Weighted clusters for a compass-type model on the J₁–J₂ diamond lattice, K = (−1, −0.8)

Spins 1/2 with Pauli matrices σ = (X, Y, Z) sit on the infinite J₁–J₂ diamond lattice. Its 3D cell has two sites (A1, A2), and A2(1,0,0) is A2 shifted by (1,0,0) cells. Each cell's 16 bonds form two symmetry classes:
class 1, K₁ = −1: x-bonds A1–A2, A1–A2(1,0,0), A1–A2(0,1,0), A1–A2(0,0,−1) (first neighbours, making a connected net)
class 2, K₂ = −0.8: y-bonds A1–A1(1,0,0), A1–A1(0,1,0), A1–A1(0,0,1), A1–A1(1,−1,0), A1–A1(1,0,1), A1–A1(0,1,1), A2–A2(1,0,0), A2–A2(0,1,0), A2–A2(0,0,1), A2–A2(1,−1,0), A2–A2(1,0,1), A2–A2(0,1,1) (second neighbours, making separate nets)
H = Σ K σᵞᵢσᵞⱼ counts each bond once. Here γ is the bond's own axis. Bound the ground-state energy per site, e.

Bounds are rounded outwards (lower ones down, upper ones up), and a tiny safety margin can shift even round values. Gaps and percentages come from the printed numbers.

Let k₁, k₂ be the means of ⟨σᵞσᵞ⟩ over each class. Then e = −2k₁ − 4.8 k₂. A site's half of its bonds splits by axis into anticommuting sums, with norms (2, 4.8) at A1. Their squares add, so e ≥ −√(2² + 4.8²) ≥ −5.2000.

Any state bounds e from above. These repeat a unit along the given cell vectors, perhaps with commuting or disjoint gates on top, so that interval arithmetic can evaluate them on the infinite lattice.
optimized unit | repeated by | e ≤
two unentangled spins | (1,0,0) (0,1,0) (0,0,1) | −4.8 + 10⁻⁶
two spins with 16 commuting gates exp(−iθSᶻSᶻ), one a bond, in local axes | (1,0,0) (0,1,0) (0,0,1) | −4.8523
one 16-site cluster | (2,0,0) (1,0,2) (1,−2,0) | −4.8326
one 16-site cluster joined by four 4-site gates | (2,0,0) (1,0,2) (1,−2,0) | −4.8489

For Anderson's cluster bound, spread one cell's total couplings, −4 for k₁ and −9.6 for k₂, over the matching terms in a cluster, to make an operator W. Averaged over its symmetry copies, ⟨W⟩ = 2e in the ground state, so e ≥ λ/2 for its lowest eigenvalue λ. The weights can be tuned, and other terms added with weights that cancel over equivalent places, since neither changes that average. These are six of 50 clusters tried with tuned weights, each the best trade-off of bound and simplicity in its size range, except IV, picked as a weaker contrast:
I, a class-2 triangle with two of its 31 neighbours: A1, A1(1,0,0), A1(0,0,−1), A2(1,0,0), A2(0,0,−1)
II, a class-2 tetrahedron with three of its 37 neighbours: A1, A1(1,0,0), A1(1,−1,0), A1(1,0,1), A2(1,0,0), A2(0,1,0), A2(0,0,−1)
III, a class-1 bond with six of its 24 neighbours: A1, A2, A1(−1,0,0), A1(0,−1,0), A1(0,0,1), A2(1,0,0), A2(0,1,0), A2(0,0,−1)
IV, a class-2 tetrahedron with six of its 34 neighbours: A1, A1(1,0,0), A1(0,1,0), A1(0,0,−1), A2(1,0,0), A2(0,1,0), A2(0,0,−1), A2(1,1,0), A2(1,0,−1), A2(0,1,−1)
V, A1 with ten of its 16 neighbours: A1, A2, A2(1,0,0), A2(0,1,0), A2(0,0,−1), A1(−1,0,0), A1(0,−1,0), A1(0,0,1), A1(1,0,0), A1(0,1,0), A1(0,0,−1)
VI, a class-2 tetrahedron with ten of its 34 neighbours: A1, A1(1,0,0), A1(0,1,0), A1(0,0,−1), A2, A2(2,0,0), A2(0,2,0), A2(0,0,−2), A2(1,0,0), A2(0,1,0), A2(0,0,−1), A2(1,1,0), A2(1,0,−1), A2(0,1,−1)

The table has certified lower bounds on e, with the number of free weights in brackets. The gap is from a row's best bound to the best trial state's energy, relative to that energy's magnitude, 4.8523.
cluster | sites | bonds by class | equal weights | tuned weights | added pair terms | added four-site terms | gap | seconds
I | 5 | 4+4 | −5.0118 | −4.9694 (3) | −4.9192 (9) | −4.9190 (24) | 1.4% | 0.1
II | 7 | 6+9 | −4.9316 | −4.8741 (8) | −4.8674 (27) | not run | 0.31% | 0.6
III | 8 | 7+12 | −4.9272 | −4.8617 (2) | −4.8617 (6) | −4.8617 (24) | 0.19% | 0.9
IV | 10 | 12+18 | −4.8921 | −4.8773 (1) | −4.8733 (3) | −4.8731 (27) | 0.43% | 2
V | 11 | 10+18 | −4.9113 | −4.8569 (8) | −4.8544 (30) | not run | 0.043% | 7
VI | 14 | 16+30 | −4.9004 | −4.8587 (3) | −4.8550 (9) | not run | 0.056% | 19
On V, tuned weights close 92% of the gap from −4.9113 and added pair terms 4.2%. The 8 sites of III beat the 10 of IV by 0.0114.

Number the sites of III from 1 to 8. Each row's terms share its weight evenly.
for | terms | equal weight | mean in a ground state of that W | tuned weight
k₁ | 1–2 | −4/7 | 0.145 | −1
k₁ | 1–6, 1–7, 1–8, 2–3, 2–4, 2–5 | −24/7 | 0.134 | −3
k₂ | 1–3, 1–4, 1–5, 2–6, 2–7, 2–8 | −4.8 | 0.958 | −17.1
k₂ | 3–4, 3–5, 4–5, 6–7, 6–8, 7–8 | −4.8 | 0.982 | 7.5
Equal weights let k₂ be 0.958 on 1–3 but 0.982 on the equivalent 3–4. Tuning gives these two terms the weights −2.9 and 1.3, and both means become 0.983 in a mixture of the tuned W's lowest states. With these rounded weights, interval Cholesky factorization proves W ≥ −9.7234, so e ≥ −4.8617.

The best lower bound is the table's entry for V with added pair terms, whose certificate isn't printed. So −4.8544 ≤ e ≤ −4.8523, which is 0.0523 to 0.0544 below the unentangled state's −4.8.

Retuning cluster V, without added terms, at other values of K₂ gives these bounds, beside its uncertified means:
K₂ | e ≥ | k₁ | k₂
−1.4 | −8.4307 | 0.03 | 1.00
−1.2 | −7.2362 | 0.04 | 0.99
−1 | −6.0441 | 0.05 | 0.99
−0.6 | −3.6820 | 0.10 | 0.97
−0.4 | −2.5640 | 0.27 | 0.85
0 | −2.0001 | 1.00 | 0.00
Used as a trial state at another K₂, the original ground state has energy e + (6k₂)(K₂ + 0.8), which can't be below that row's bound. Since e ≤ −4.8523, K₂ = −0.6 gives k₂ ≥ (−3.6820 + 4.8523)/1.2 ≥ 0.975 and K₂ = −1 gives k₂ ≤ (−6.0441 + 4.8523)/(−1.2) ≤ 0.994.